The hyperfine ground state of a quantum dot with 246 nuclei

A spin 1/2, S₁, has H = Σ A S₁·I (model values, MHz) with 4 × ⁷¹Ga (I = 3/2, A = 15), 6 × ²⁷Al (I = 5/2, A = 12), 12 × ¹¹⁵In (I = 9/2, A = 8), 24 × ⁷¹Ga (I = 3/2, A = 5), 100 × ²⁷Al (I = 5/2, A = 3) and 100 × ²⁷Al (I = 5/2, A = 1). Bound the lowest energy E₀.

Bounds are rounded outwards (lower ones down, upper ones up), term by term in the sums for δ and for the coupled state. Errors come from the printed bounds.

E₀ is at least the sum of the minima of H's parts, and for spins a ≤ b a dot product lies between −a(b+1) and ab. Nucleus by nucleus, E₀ ≥ −4×15×(1/2)×(3/2 + 1) − 6×12×(1/2)×(5/2 + 1) − 12×8×(1/2)×(9/2 + 1) − 24×5×(1/2)×(3/2 + 1) − 100×3×(1/2)×(5/2 + 1) − 100×1×(1/2)×(5/2 + 1) = −1315.

Call the groups' total spins S₂ to S₇. A star of bonds has no sign problem, so by Perron–Frobenius the ground state has each at its largest size, K = 4×3/2 = 6 for S₂, 6×5/2 = 15 for S₃, 12×9/2 = 54 for S₄, 24×3/2 = 36 for S₅, 100×5/2 = 250 for S₆ and 100×5/2 = 250 for S₇. Lieb–Mattis gives its total spin, S = |6 + 15 + 54 + 36 + 250 + 250 − 1/2| = 1221/2. The collinear state gives E₀ ≤ −(1/2)×(15×6 + 12×15 + 8×54 + 5×36 + 3×250 + 1×250) = −941, and group by group E₀ ≥ −15×(1/2)×(6 + 1) − 12×(1/2)×(15 + 1) − 8×(1/2)×(54 + 1) − 5×(1/2)×(36 + 1) − 3×(1/2)×(250 + 1) − 1×(1/2)×(250 + 1) = −963.

Slice the couplings into nested layers, each with one coupling to a sum of spins S(…):
  3 S₁·S₂ ≥ −3×(1/2)×(6 + 1) = −10.5
  4 S₁·S(2,3) ≥ −4×(1/2)×(21 + 1) = −44
  3 S₁·S(2,3,4) ≥ −3×(1/2)×(75 + 1) = −114
  2 S₁·S(2,3,4,5) ≥ −2×(1/2)×(111 + 1) = −112
  2 S₁·S(2…6) ≥ −2×(1/2)×(361 + 1) = −362
  S₁·S(2…7) ≥ −1×(1/2)×(611 + 1) = −306
So E₀ ≥ −948.5.

For spin 1/2 and A > 0 the ground state has every group up and the central spin down, mixed with single flip-flops. Its energy is −ΣAK/2 − δ, where the secular equation reads δ = Σ A²K/(2ΣAK + 2δ − A). Here 2ΣAK = 3764 and A²K = 15²×6 = 1350, 12²×15 = 2160, 8²×54 = 3456, 5²×36 = 900, 3²×250 = 2250, 1²×250 = 250. The right side falls with δ, so upper and lower bounds alternate, starting from half the largest A:
  δ ≤ 7.5 gives δ ≥ 1350/3764 + 2160/3767 + 3456/3771 + 900/3774 + 2250/3776 + 250/3778 ≥ 0.358 + 0.573 + 0.916 + 0.238 + 0.595 + 0.066 = 2.746
  δ ≥ 2.746 gives δ ≤ 1350/3754.492 + 2160/3757.492 + 3456/3761.492 + 900/3764.492 + 2250/3766.492 + 250/3768.492 ≤ 0.36 + 0.575 + 0.919 + 0.24 + 0.598 + 0.067 = 2.759
So E₀ ≥ −(3764/4 + 2.759) = −943.759, and E₀ ≤ −943.746.

From above, couple spins of sizes a and b to c (a ⊗ b → c), step by step. In a coupled state Sᵢ acts as gᵢS(X) (projection theorem), with g = 1 at first. Joining X to Y adds the energy G times the product S(X)·S(Y), where G = Σ A gᵢgⱼ over the bonds between them:
  Align S(2…6) to 361: g = 6/361 for spin 6, 15/361 for spin 15, 36/361 for spin 36, 54/361 for spin 54 and 250/361 for spin 250.
  S₁ with S(2…6), 1/2 ⊗ 361 → 721/2: product (130320.75 − 0.75 − 130682)/2 = −181, G = 15×(6/361) + 12×(15/361) + 8×(54/361) + 5×(36/361) + 3×(250/361) = 1632/361, energy < −818.26; g scales by (0.75 − 181)/130320.75 = −1/723 and 724/723.
  S(1…6) with S₇, 721/2 ⊗ 250 → 1221/2: product (373320.75 − 130320.75 − 62750)/2 = 90125, G = 1×(−1/723) = −1/723, energy < −124.65.
So E₀ ≤ −818.26 − 124.65 = −942.91, with S = 1221/2.

Diagonalizing 7 states certifies −943.7560 ≤ E₀ ≤ −943.7559 MHz. Measured from the upper end, and relative to the 2.7559 that it gains below the collinear state, the errors are 13471% for nuclei, 698% for groups, 172% for layers, 0.11% for δ's lower bound on E₀ and 31% for the coupled state. At total Sᶻ = 1221/2, ⟨Sᶻ⟩ ≈ −0.499 for S₁, 6.000 for S₂, 15.000 for S₃, 54.000 for S₄, 36.000 for S₅, 250.000 for S₆ and 250.000 for S₇, which add up to it apart from rounding.